Ground-state bootstrap of three planar rotors with ferromagnetic coupling

The angles φⱼ have period 2π, and nⱼ = −i ∂/∂φⱼ has no cut-off. H = n₁² + 0.5n₂² + n₃² + V, with
  V = 2 cos φ₁ − cos(φ₁ − φ₂) − cos(φ₂ − φ₃).
Bound the ground energy E₀ on both sides.

Bounds are rounded outwards (lower ones down, upper ones up). Gaps and growth factors come from the printed numbers.

The ground state is invariant under (φ₁, φ₂, φ₃) → (−φ₁, −φ₂, −φ₃). For an angle θ, write i[H, θ] = 2κm with [θ, m] = i, and V′ = i[m, V]. The stationarity of m sin tθ is the recursion 2κt⟨m cos tθ m⟩ = ⟨V′ sin tθ⟩ − ½κt³⟨cos tθ⟩. For instance, at t = 1:
  θ = φ₁: κ = 1, m = n₁, V′ = −2 sin φ₁ + sin(φ₁ − φ₂)
    ⟨m cos θ m⟩ = −0.5 − 0.25⟨cos φ₁⟩ + 0.25⟨cos φ₂⟩ + 0.5⟨cos 2φ₁⟩ − 0.25⟨cos(2φ₁ − φ₂)⟩
  θ = φ₁ − φ₂: κ = 1.5, m = (2n₁ − n₂)/3, V′ = (−4 sin φ₁ + 3 sin(φ₁ − φ₂) − sin(φ₂ − φ₃))/3
    ⟨m cos θ m⟩ = (6 − 8⟨cos φ₂⟩ + 2⟨cos(φ₁ − φ₃)⟩ − 9⟨cos(φ₁ − φ₂)⟩ + 8⟨cos(2φ₁ − φ₂)⟩ − 6⟨cos(2φ₁ − 2φ₂)⟩ − 2⟨cos(φ₁ − 2φ₂ + φ₃)⟩)/36
  θ = φ₂ − φ₃: κ = 1.5, m = (n₂ − 2n₃)/3, V′ = (−sin(φ₁ − φ₂) + 3 sin(φ₂ − φ₃))/3
    ⟨m cos θ m⟩ = (6 + 2⟨cos(φ₁ − φ₃)⟩ − 9⟨cos(φ₂ − φ₃)⟩ − 2⟨cos(φ₁ − 2φ₂ + φ₃)⟩ − 6⟨cos(2φ₂ − 2φ₃)⟩)/36

For a real periodic F, H is the local energy ε = (H exp F)/exp F plus a positive form in the operators ∂ⱼ − ∂ⱼF. Take
  F = −0.8 cos φ₁ + 0.3 cos(φ₁ − φ₂) + 0.4 cos(φ₂ − φ₃)
  ∂₁F = 0.8 sin φ₁ − 0.3 sin(φ₁ − φ₂)
  ∂₂F = 0.3 sin(φ₁ − φ₂) − 0.4 sin(φ₂ − φ₃)
  ∂₃F = 0.4 sin(φ₂ − φ₃)
  ε = −0.5075 + 1.2 cos φ₁ + 0.24 cos φ₂ + 0.32 cos 2φ₁ − 0.06 cos(φ₁ − φ₃) − 0.55 cos(φ₁ − φ₂) − 0.4 cos(φ₂ − φ₃) − 0.24 cos(2φ₁ − φ₂) + 0.0675 cos(2φ₁ − 2φ₂) + 0.06 cos(φ₁ − 2φ₂ + φ₃) + 0.12 cos(2φ₂ − 2φ₃)
A sum of squares proves ε ≥ −2.34, so E₀ ≥ −2.34. With more harmonics,
  F = −1.07 cos φ₁ − 0.3 cos φ₂ − 0.05 cos 2φ₁ + 0.29 cos(φ₁ − φ₂) + 0.39 cos(φ₂ − φ₃) + 0.02 cos(2φ₁ − φ₂)
  ε = −0.778 + 0.852 cos φ₁ + 0.1643 cos φ₂ + 0.0585 cos φ₃ + 0.37545 cos 2φ₁ + 0.029 cos(φ₁ + φ₂) − 0.05655 cos(φ₁ − φ₃) − 0.5222 cos(φ₁ − φ₂) + 0.0225 cos 2φ₂ − 0.415 cos(φ₂ − φ₃) + 0.107 cos 3φ₁ − 0.0039 cos(2φ₁ − φ₃) − 0.2203 cos(2φ₁ − φ₂) − 0.0435 cos(φ₁ − 2φ₂) − 0.0585 cos(2φ₂ − φ₃) + 0.005 cos 4φ₁ − 0.0718 cos(3φ₁ − φ₂) + 0.060075 cos(2φ₁ − 2φ₂) + 0.05655 cos(φ₁ − 2φ₂ + φ₃) + 0.114075 cos(2φ₂ − 2φ₃) − 0.004 cos(4φ₁ − φ₂) + 0.0145 cos(3φ₁ − 2φ₂) + 0.0039 cos(2φ₁ − 2φ₂ + φ₃) + 0.0009 cos(4φ₁ − 2φ₂)
Now ε ≥ −2.13, so E₀ ≥ −2.13.

At level L, an operator O combines products of up to L of V's exponentials, and of up to L − 1 with one nⱼ. Every state has ⟨O†O⟩ ≥ 0, and the ground state is stationary and has ⟨O†[H, O]⟩ ≥ 0 too. The least and greatest ⟨H⟩ that they allow bound E₀, by exactly checked semidefinite duals. The gap is from the lower bound to the best trial energy, relative to the energy gained from V, −E₀ ≈ 1.79.

L | operators | lower, from ⟨O†O⟩ alone | lower | upper | gap | seconds
1 | 10 | −2.11 | −2.01 | none | 0.12 | 0.06
2 | 46 | −1.826 | −1.803 | −0.21 | 0.0078 | 2

Trial states give E₀ ≤ −1.66 (a product state) and E₀ ≤ −1.789 (all |nⱼ| ≤ 9). With constraints left out at level 2:

restriction | lower | distance from the best trial energy grows by
no exponential multiplies an nⱼ | −1.851 | ×4.4
⟨O†[H, O]⟩ ≥ 0 only at level 1, stationarity kept | −1.822 | ×2.4
no product of two exponentials | −1.839 | ×3.6
no new operator uses φ₁ − φ₂ | −1.854 | ×4.6
no new operator uses φ₂ − φ₃ | −1.864 | ×5.4

The constraints bound other means too. The last two columns are uncertified.

mean of | certified at level 2, with ⟨H⟩ ≤ the trial energy | an optimum of ⟨O†O⟩ ≥ 0 at level 1 | product state
cos(φ₁ − φ₂) | [0.598, 0.650] | 0.66 | 0.61
cos(φ₂ − φ₃) | [0.47, 0.59] | 0.59 | 0.43
cos φ₁ | [−0.776, −0.754] | −0.77 | −0.79
n₁² | [0.483, 0.526] | 0.38 | 0.52
n₁n₂ | [−0.119, −0.090] | −0.066 | 0 within 10⁻⁴
n₃² | [0.141, 0.233] | 0.15 | 0.18

Second-order perturbation theory gives −2.667, which is provably too low. The harmonic approximation min V + ½Σω, with min V ≈ −4 and ω ≈ 0.63, 1.76, 2.55, gives −1.53, which is provably too high.